Weighted clusters for the spin-1/2 Heisenberg model in a field on a bond-depleted face-centred cubic lattice, J = (1, 1, 1), h = 3.5

Spins 1/2 sit on an infinite face-centred cubic lattice with 1/9 of its bonds removed. Its 3D cell has three sites (A1, A2, B), and B(−1,0,0) is B shifted by (−1,0,0) cells. Each cell's 16 bonds form three symmetry classes:
class 1, J₁ = 1: A1–B, A1–B(−1,0,0), A1–B(0,−1,0), A1–B(−1,−1,0), A2–B, A2–B(−1,0,0), A2–B(0,1,0), A2–B(−1,1,0) (making sheets)
class 2, J₂ = 1: A1–A2(0,0,1), A1–A2(1,0,1), A1–A2(0,−1,1), A1–A2(1,−1,1) (making sheets)
class 3, J₃ = 1: A1–A1(1,0,0), A1–A1(0,1,0), A2–A2(1,0,0), A2–A2(0,1,0) (making sheets)
H = Σ J Sᵢ·Sⱼ − h Σ Sᶻᵢ counts each bond once, with h = 3.5 and ħ = 1. Bound the ground-state energy per site, e.

Bounds are rounded outwards (lower ones down, upper ones up), and the levels in the term-by-term sum down. Unless stated otherwise, gaps and percentages come from the printed numbers.

Let c₁, c₂, c₃ be the means of ⟨S·S⟩ over each class and m(A), m(B) those of ⟨Sᶻ⟩ over each letter's sites. Then e = (8/3)c₁ + (4/3)c₂ + (4/3)c₃ − (7/3)m(A) − (7/6)m(B). Let each bond take the field (7/24)|J| from an A site and 0.4375 |J| from a B site. One bond splits by its total Sᶻ, with levels −0.25 ± √(0.5² + (7/96)²), −11/96, 59/96 in class 1; −0.75, 0.25, −1/24, 13/24 in classes 2 and 3. Term by term, e ≥ −(8/3) × 0.7553 − (8/3) × 0.75 > −4.0142.

Any state bounds e from above. These repeat a unit along the given cell vectors, perhaps with commuting or disjoint gates on top, so that interval arithmetic can evaluate them on the infinite lattice.
optimized unit | repeated by | e ≤
six unentangled spins | (1,1,2) (1,0,0) (0,1,0) | −1.0494
six spins with 32 commuting gates exp(−iθSᶻSᶻ), one a bond, in local axes | (1,1,2) (1,0,0) (0,1,0) | −1.1530
one 12-site cluster | (1,1,2) (1,1,0) (1,−1,0) | −1.1053
one 12-site cluster joined by three 4-site gates | (1,1,2) (1,1,0) (1,−1,0) | −1.1320

For Anderson's cluster bound, spread one cell's total couplings, 8 for c₁, 4 for c₂, 4 for c₃, −7 for m(A) and −3.5 for m(B), over the matching terms in a cluster, to make an operator W. Averaged over its symmetry copies, ⟨W⟩ = 3e in the ground state, so e ≥ λ/3 for its lowest eigenvalue λ. The weights can be tuned, and other terms added with weights that cancel over equivalent places, since neither changes that average. These are six of 50 clusters tried with tuned weights, each the best trade-off of bound and simplicity in its size range, except IV, picked as a weaker contrast:
I, A1 with four of its twelve neighbours and one further site: A1, A2(0,0,1), A2(1,0,1), A2(0,−1,1), A2(1,−1,1), B(0,0,1)
II, a triangle with five of its 21 neighbours: A1, B, A1(1,0,0), A2(1,0,1), A2(1,−1,1), B(0,−1,0), A1(0,1,0), A1(1,1,0)
III, a class-1 bond with eight of its 16 neighbours: A1, B, A1(1,1,0), A2(1,0,1), A1(1,0,0), A1(0,1,0), A2(0,0,1), A2(1,−1,1), B(−1,0,0), B(0,−1,0)
IV, B with its eight neighbours and two further sites: B, A1, A2, A1(1,0,0), A1(0,1,0), A2(1,0,0), A2(0,−1,0), A1(1,1,0), A2(1,−1,0), A1(0,0,−1), A2(1,0,1)
V, a class-3 bond with eight of its 18 neighbours and two further sites: A1, A1(1,0,0), A2(1,0,1), A2(1,−1,1), B, B(0,−1,0), A2(0,−1,0), A2(1,−1,0), A1(0,1,0), A1(0,−1,0), A1(1,1,0), A1(1,−1,0)
VI, A1 with its twelve neighbours and one further site: A1, A2(0,0,1), A2(1,0,1), A2(0,−1,1), A2(1,−1,1), B(0,0,1), A1(1,0,0), A1(−1,0,0), A1(0,1,0), A1(0,−1,0), B, B(−1,0,0), B(0,−1,0), B(−1,−1,0)

The table has certified lower bounds on e, with the number of free weights in brackets. The gap is from a row's best bound to the best trial state's energy, relative to that energy's magnitude, 1.1530.
cluster | sites | bonds by class | equal weights | tuned weights | added pair terms | added three-site terms | gap | seconds
I | 6 | 4+4+4 | −1.5347 | −1.5187 (1) | none free | none free | 32% | 0.5
II | 8 | 6+6+5 | −1.6550 | −1.3993 (11) | −1.3833 (29) | −1.3607 (85) | 18% | 1
III | 10 | 8+8+6 | −1.7749 | −1.3550 (15) | −1.3364 (47) | −1.3098 (181) | 14% | 7
IV | 11 | 8+8+8 | −1.4834 | −1.4277 (1) | none free | none free | 24% | 2
V | 12 | 12+8+9 | −1.4231 | −1.3345 (10) | −1.3309 (26) | −1.3096 (92) | 14% | 9
VI | 14 | 16+12+8 | −1.4693 | −1.3030 (7) | −1.2926 (21) | not run | 12% | 8
On VI, tuned weights close 53% of the gap from −1.4693 and added pair terms 3.3%. The 10 sites of III beat the 11 of IV by 0.1179.

Number the sites of VI from 1 to 14. Each row's terms share its weight evenly.
for | terms | equal weight | mean in a ground state of that W | tuned weight
c₁ | 1–11, 1–12, 1–13, 1–14 | 2 | −0.252 | 4.53
c₁ | 2–6, 3–6, 4–6, 5–6 | 2 | −0.329 | 0.78
c₁ | 7–11, 7–13, 8–12, 8–14, 9–11, 9–12, 10–13, 10–14 | 4 | −0.166 | 2.69
c₂ | 1–2, 1–3, 1–4, 1–5 | 4/3 | −0.224 | 2.88
c₂ | 2–8, 2–9, 3–7, 3–9, 4–8, 4–10, 5–7, 5–10 | 8/3 | −0.106 | 1.12
c₃ | 1–7, 1–8, 1–9, 1–10 | 2 | −0.110 | 2.98
c₃ | 2–3, 2–4, 3–5, 4–5 | 2 | 0.229 | 1.02
m(A) | 1 | −7/9 | −0.367 | −3.54
m(A) | 2, 3, 4, 5 | −28/9 | 0.365 | −1.64
m(A) | 7, 8, 9, 10 | −28/9 | 0.176 | −1.82
m(B) | 6 | −0.7 | −0.158 | −0.42
m(B) | 11, 12, 13, 14 | −2.8 | 0.340 | −3.08
Equal weights let m(A) be −0.367 on site 1 but 0.365 on the equivalent site 2. Tuning gives these two terms the weights −3.5 and −0.41, and both means become 0.163 in a mixture of the tuned W's lowest states. For total Sᶻ = 0, 1, 2, 3, 4, W's lowest levels are −3.8094, −3.8962, −3.9094, −3.9090, −3.9003, and no other sector goes below the least of them. With these rounded weights, interval Cholesky factorization proves W ≥ −3.9094, so e ≥ −1.3032. The table's −1.3030 comes from a separate certificate, with the weights tuned to seven decimals.

That optimum still tells apart operators that the lattice makes equivalent. Added terms equalize the sets (a), (b) and (c) in turn, each the best of up to four tried, using four of the 14 further free weights.
set | added terms | mean just before its turn | weight
(a) | SˣSˣ + SʸSʸ on 1–6 | 0.129 | −0.639
(a) | SˣSˣ + SʸSʸ on 2–12, 3–11, 4–14, 5–13 | 0.165 | 0.639
(b) | SˣSˣ + SʸSʸ on 2–11, 2–14, 3–12, 3–13, 4–12, 4–13, 5–11, 5–14 | 0.155 | 0.575
(b) | SˣSˣ + SʸSʸ on 6–7, 6–8, 6–9, 6–10 | 0.116 | −0.575
(c) | Sᶻ₁Sᶻ₁₁, Sᶻ₁Sᶻ₁₂, Sᶻ₁Sᶻ₁₃, Sᶻ₁Sᶻ₁₄ | −0.026 | −0.936
(c) | Sᶻ₂Sᶻ₆, Sᶻ₃Sᶻ₆, Sᶻ₄Sᶻ₆, Sᶻ₅Sᶻ₆ | −0.017 | 0.716
(c) | Sᶻ₇Sᶻ₁₁, Sᶻ₇Sᶻ₁₃, Sᶻ₈Sᶻ₁₂, Sᶻ₈Sᶻ₁₄, Sᶻ₉Sᶻ₁₁, Sᶻ₉Sᶻ₁₂, Sᶻ₁₀Sᶻ₁₃, Sᶻ₁₀Sᶻ₁₄ | −0.016 | 0.22
The twelve earlier weights are now 4.602, 0.896, 2.502, 2.79, 1.21, 3.167, 0.833, −3.311, −1.789, −1.9, −0.892, −2.608. With this rounding, W ≥ −3.8903, so e ≥ −1.2968, a gain of 0.0064. With unrounded weights, the three steps bring 38%, 34% and 28% of the gain. The table's −1.2926 comes from a separate certificate, with all 21 free weights tuned to seven decimals.

The best lower bound is the table's entry for VI with added pair terms, whose certificate isn't printed. So −1.2926 ≤ e ≤ −1.1530, which is 0.1036 to 0.2432 below the unentangled state's −1.0494. Diagonalizing 15 sites with periods (2,1,0) (1,2,1) (1,−2,0) gives an uncertified −0.9890, which the upper bound rules out for the infinite lattice.
uncertified mean | optimum of cluster VI | best trial state | difference × coefficient in e
c₁ | −0.2169 | −0.1956 | 0.0568
c₂ | −0.1803 | −0.2066 | −0.0351
c₃ | 0.1127 | 0.2338 | 0.1615
m(A) | 0.1569 | 0.1873 | −0.0709
m(B) | 0.2210 | 0.1977 | 0.0272
The last column adds up to 0.1395, which differs from cluster VI's gap of 0.1396 owing to rounding.

Retuning cluster V, without added terms, at other values of h gives these bounds, beside some of its uncertified means:
h | e ≥ | m(A) | m(B)
0.5 | −1.0525 | 0.02 | 0.05
1.5 | −1.1042 | 0.05 | 0.10
2.5 | −1.1959 | 0.09 | 0.15
4.5 | −1.5310 | 0.21 | 0.27
5.5 | −1.7807 | 0.24 | 0.35
7.5 | −2.4594 | 0.38 | 0.45
Used as a trial state at another h, the original ground state has energy e + (−(2/3)m(A) − (1/3)m(B))(h − 3.5), which can't be below that row's bound. Since e ≤ −1.1530, h = 5.5 gives (2/3)m(A) + (1/3)m(B) ≤ (−1.7807 + 1.1530)/(−2) ≤ 0.314 and h = 0.5 gives (2/3)m(A) + (1/3)m(B) ≥ (−1.0525 + 1.1530)/3 ≥ 0.033.